Ising model on the stretched triangular lattice, with J₁, J₂, J₃, J₅ and h

The infinite stretched triangular lattice consists of the integer points (x, y) with x + y even, with metric R² = x² + 5y². Each site has a spin σ = ±1, and H = Σ J σᵢσⱼ − Σ h σᵢ, counting each pair once, with couplings labelled by symmetry class.

class | R² | example | pairs per site
1 | 4 | (0,0) to (2,0) | 1
2 | 6 | (0,0) to (1,1) | 2
3 | 14 | (0,0) to (3,1) | 2
5 | 20 | (0,0) to (0,2) | 1

Bound the ground-state energy per site, E₀, for (J₁, J₂, J₃, J₅, h) = (5, 1, 2, −1, 1), (3, 2, −1, 1, 3), (−3, 2, −1, 1, 1), (3, 1, 1, 1, 15), (4, −1, 4, −1, 3) and (8, 4, 1, −1, 1).

With spatial averages M = ⟨σ⟩ and C = ⟨σᵢσⱼ⟩, the energy per site is E = J₁C₁ + 2J₂C₂ + 2J₃C₃ + J₅C₅ − hM. An inequality that holds in every state of a small cluster can be averaged over all the cluster's symmetry images. That makes it a linear constraint on these moments in any configuration, periodic or not. Below, a, b, c, … are the values on a cluster's sites, in order, and brackets give the classes of their pairs. Each step adds a constraint that the last optimum violates, and minimizes E again. The steps were picked from a wider search, with the final certificate known.

For (5, 1, 2, −1, 1), E = −M + 5C₁ + 2C₂ + 4C₃ − C₅. Term by term, E ≥ −13 at the moments (M, C₁, C₂, C₃, C₅) = (1, −1, −1, −1, 1).
On the pair a (0,0), b (3,1) [in class 3], L₁ = ⟨(1−a)(1−b)⟩ = 1 − 2M + C₃ ≥ 0. It was −2 at the last optimum; now linear programming gives E ≥ −12 at (0, −1, −1, −1, 1).
On the triangle a (−2,0), b (0,0), c (1,1) [ab in class 1; bc in 2; ac in 3], ⟨(a+b+c)²⟩ = 3 + 2C₁ + 2C₂ + 2C₃ ≥ 1, as the sum is odd, so L₂ = 1 + C₁ + C₂ + C₃ ≥ 0. It was −2; now E ≥ −8 at (0, −1, 1, −1, 1).
On (0,0), (2,0), (1,1) [ab in 1; ac, bc in 2], (a+b−c)² ≥ 1 gives L₃ = 1 + C₁ − 2C₂ ≥ 0. It was −2; now E ≥ −13/2 at (1/2, −1, 0, 0, 1).
On (0,0), (2,0) [in class 1], L₄ = ⟨(1−a)(1−b)⟩ = 1 − 2M + C₁ ≥ 0. It was −1; now E ≥ −31/5 at (1/5, −3/5, 1/5, −3/5, 1).
The certificate is E + 31/5 = (1/5)L₁ + (19/5)L₂ + (9/10)L₃ + (3/10)L₄ + (1 − C₅), in which no term is negative. From above, a search of periodic cells suggests σ = −1 only where x ≡ 0, 1 mod 5 (5-site cell). Per cell 4 of 5, 4 of 10, 8 of 10 and 0 of 5 pairs are antiparallel, which matches the optimum, so E₀ = −31/5.
Relative to the ordering energy (a uniformly random configuration’s energy minus this one’s), 31/5, the gap went 110%, 94%, 29%, 4.8%, 0, and dropping one constraint reopens it to 2.2% (L₁), 94% (L₂), 29% (L₃) or 4.8% (L₄). The simpler choice of σ = −1 only where x ≡ 0, 1 mod 4 (4-site cell) has moments (0, −1, 0, 0, 1), so the certificate's nonzero term is L₁ = 1, and it lies (1/5)·1 = 1/5 above the lower bound.

For (3, 2, −1, 1, 3), E = −3M + 3C₁ + 4C₂ − 2C₃ + C₅. With L₁ to L₄, E ≥ −10 at (0, −1, −1, 1, −1).
On the sites of L₃, (a+b+c)² ≥ 1 gives L₅ = 1 + C₁ + 2C₂ ≥ 0. It was −2; now E ≥ −7 at (1, 1, −1, 1, −1).
On (0,0), (1,1) [in class 2], L₆ = ⟨(1−a)(1−b)⟩ = 1 − 2M + C₂ ≥ 0. It was −2; now E ≥ −19/3 at (1/3, −1/3, −1/3, 1, −1).
On (0,0), (0,2) [in class 5], L₇ = ⟨(1−a)(1−b)⟩ = 1 − 2M + C₅ ≥ 0. It was −2/3; now E ≥ −6 at (0, −1, 0, 1, −1).
On (0,0), (3,1), (0,2) [ab, bc in 3; ac in 5], (a−b+c)² ≥ 1 gives L₈ = 1 − 2C₃ + C₅ ≥ 0. It was −2; now E ≥ −13/3 at (1/3, −1/3, −1/3, 1, 1).
The certificate is E + 13/3 = (7/6)L₄ + (11/6)L₅ + (1/3)L₆ + L₈. Take σ = −1 only where x ≡ 0 mod 3 (3-site cell). Per cell 2 of 3, 4 of 6, 0 of 6 and 0 of 3 pairs are antiparallel, which matches the optimum, so E₀ = −13/3.
Relative to the ordering energy, 13/3, the gap went 131%, 62%, 46%, 38%, 0, and dropping one constraint reopens it to 27% (L₄), 85% (L₅), 15% (L₆) or 38% (L₈). For general couplings the multipliers are (4J₁ − 4J₂ + h)/6 on L₄, (2J₁ + 4J₂ − h)/6 on L₅, (2J₂ + h − 2J₁)/3 on L₆, J₅ on L₈ and −2J₃ − 2J₅ on (1 − C₃). Varying h alone, the proof holds for 2 ≤ h ≤ 14. Below 2 the structure is beaten by σ = −1 only where x − y ≡ 0 mod 4 (2-site cell), with moments (0, −1, 0, 0, −1). Above 14 it is beaten by σ = +1 everywhere, with moments (1, 1, 1, 1, 1).

For (−3, 2, −1, 1, 1), E = −M − 3C₁ + 4C₂ − 2C₃ + C₅. With L₁ to L₈, E ≥ −8 at (0, 1, −1, 1, 1).
On the sites of L₂, (b+c−a)² ≥ 1 gives L₉ = 1 − C₁ + C₂ − C₃ ≥ 0. It was −2; now E ≥ −6 at (0, 1, −1, −1, −1).
On (0,0), (1,1), (0,2) [ab, bc in 2; ac in 5], (a+b+c)² ≥ 1 gives L₁₀ = 1 + 2C₂ + C₅ ≥ 0. It was −2; now E ≥ −13/3 at (1/3, 1, −1/3, −1/3, −1/3).
The certificate is E + 13/3 = (1/3)L₆ + (1/6)L₇ + 2L₉ + (5/6)L₁₀ + (1 − C₁). Take σ = −1 only where y ≡ 0 mod 3 (3-site cell). Per cell 0 of 3, 4 of 6, 4 of 6 and 2 of 3 pairs are antiparallel, which matches the optimum, so E₀ = −13/3.
Relative to the ordering energy, 13/3, the gap went 85%, 38%, 0, and dropping one constraint reopens it to 3.8% (L₇), 85% (L₉) or 38% (L₁₀). Dropping just L₆ costs nothing. As C₅ = −1/3 − (2/3)L₆ + (2/3)L₇ + (1/3)L₁₀, any configuration within ε of E₀ has −1/3 − 2ε ≤ C₅ ≤ −1/3 + 4ε.

For (3, 1, 1, 1, 15), E = −15M + 3C₁ + 2C₂ + 2C₃ + C₅. With L₁ to L₁₀, E ≥ −23/3 at (1/3, −1/3, −1/3, −1/3, −1/3).
On a (0,0), b (1,1), c (3,1), d (0,2) [bc in 1; ab, bd in 2; ac, cd in 3; ad in 5], ⟨(a+b+c+d−1)²⟩ = 5 − 8M + 2C₁ + 4C₂ + 4C₃ + 2C₅ ≥ 1, so L₁₁ = 2 − 4M + C₁ + 2C₂ + 2C₃ + C₅ ≥ 0. It was −4/3; now E ≥ −15/2 at (1/2, 0, 0, 0, 0).
The certificate is E + 15/2 = (7/4)L₁ + (23/8)L₄ + (7/4)L₆ + (7/8)L₇ + (1/8)L₁₁. Take σ = −1 only at (0,0), with periods (4,0), (2,2) (4-site cell). Per cell 2 of 4, 4 of 8, 4 of 8 and 2 of 4 pairs are antiparallel, which matches the optimum, so E₀ = −15/2.
Relative to the ordering energy, 15/2, the gap went 2.2%, 0, and dropping one constraint reopens it to 47% (L₁), 31% (L₄), 16% (L₆), 9.3% (L₇) or 2.2% (L₁₁). For general couplings the multipliers are (4J₃ + h − 2J₁ − 4J₂ − 2J₅)/4 on L₁, (6J₁ − 4J₂ − 4J₃ − 2J₅ + h)/8 on L₄, (4J₂ + h − 2J₁ − 4J₃ − 2J₅)/4 on L₆, (6J₅ + h − 2J₁ − 4J₂ − 4J₃)/8 on L₇ and (2J₁ + 4J₂ + 4J₃ + 2J₅ − h)/8 on L₁₁. Varying h alone, the proof holds for 8 ≤ h ≤ 16. Below 8 the structure is beaten by σ = −1 only where x − y ≡ 0 mod 4 (2-site cell), with moments (0, −1, 0, 0, −1). Above 16 it is beaten by σ = +1 everywhere, with moments (1, 1, 1, 1, 1).

For (4, −1, 4, −1, 3), E = −3M + 4C₁ − 2C₂ + 8C₃ − C₅. With L₁ to L₁₁, E ≥ −11 at (0, −1/3, 1/3, −1, 1).
The certificate is E + 11 = (3/2)L₁ + 2L₂ + 2L₃ + (9/2)(1 + C₃) + (1 − C₅). Take σ = −1 only where x ≡ 0, 1, 2 mod 6 (6-site cell). Per cell 4 of 6, 4 of 12, 12 of 12 and 0 of 6 pairs are antiparallel, which matches the optimum, so E₀ = −11.
Relative to the ordering energy, 11, dropping one constraint reopens the gap to 9.1% (L₁), 18% (L₂) or 36% (L₃). As M = −(1/2)L₁ + (1/2)(1 + C₃), any configuration within ε of E₀ has −(1/3)ε ≤ M ≤ (1/9)ε.

For (8, 4, 1, −1, 1), E = −M + 8C₁ + 8C₂ + 2C₃ − C₅. With L₁ to L₁₁, E ≥ −9 at (0, −1, 0, 0, 1).
The certificate is E + 9 = 2L₂ + (1/2)L₄ + 3L₅ + (5/2)(1 + C₁) + (1 − C₅). Take σ = −1 only where x ≡ 0, 1 mod 4 (4-site cell). Per cell 4 of 4, 4 of 8, 4 of 8 and 0 of 4 pairs are antiparallel, which matches the optimum, so E₀ = −9.
Relative to the ordering energy, 9, dropping one constraint reopens the gap to 22% (L₂), 5.6% (L₄) or 67% (L₅). For general couplings the multipliers are 2J₃ on L₂, h/2 on L₄, J₂ − J₃ on L₅, (2J₁ − 2J₂ − 2J₃ − h)/2 on (1 + C₁) and −J₅ on (1 − C₅). Varying J₃ alone, the proof holds for 0 ≤ J₃ ≤ 7/2.

The searches whose results were kept took 0.4 s.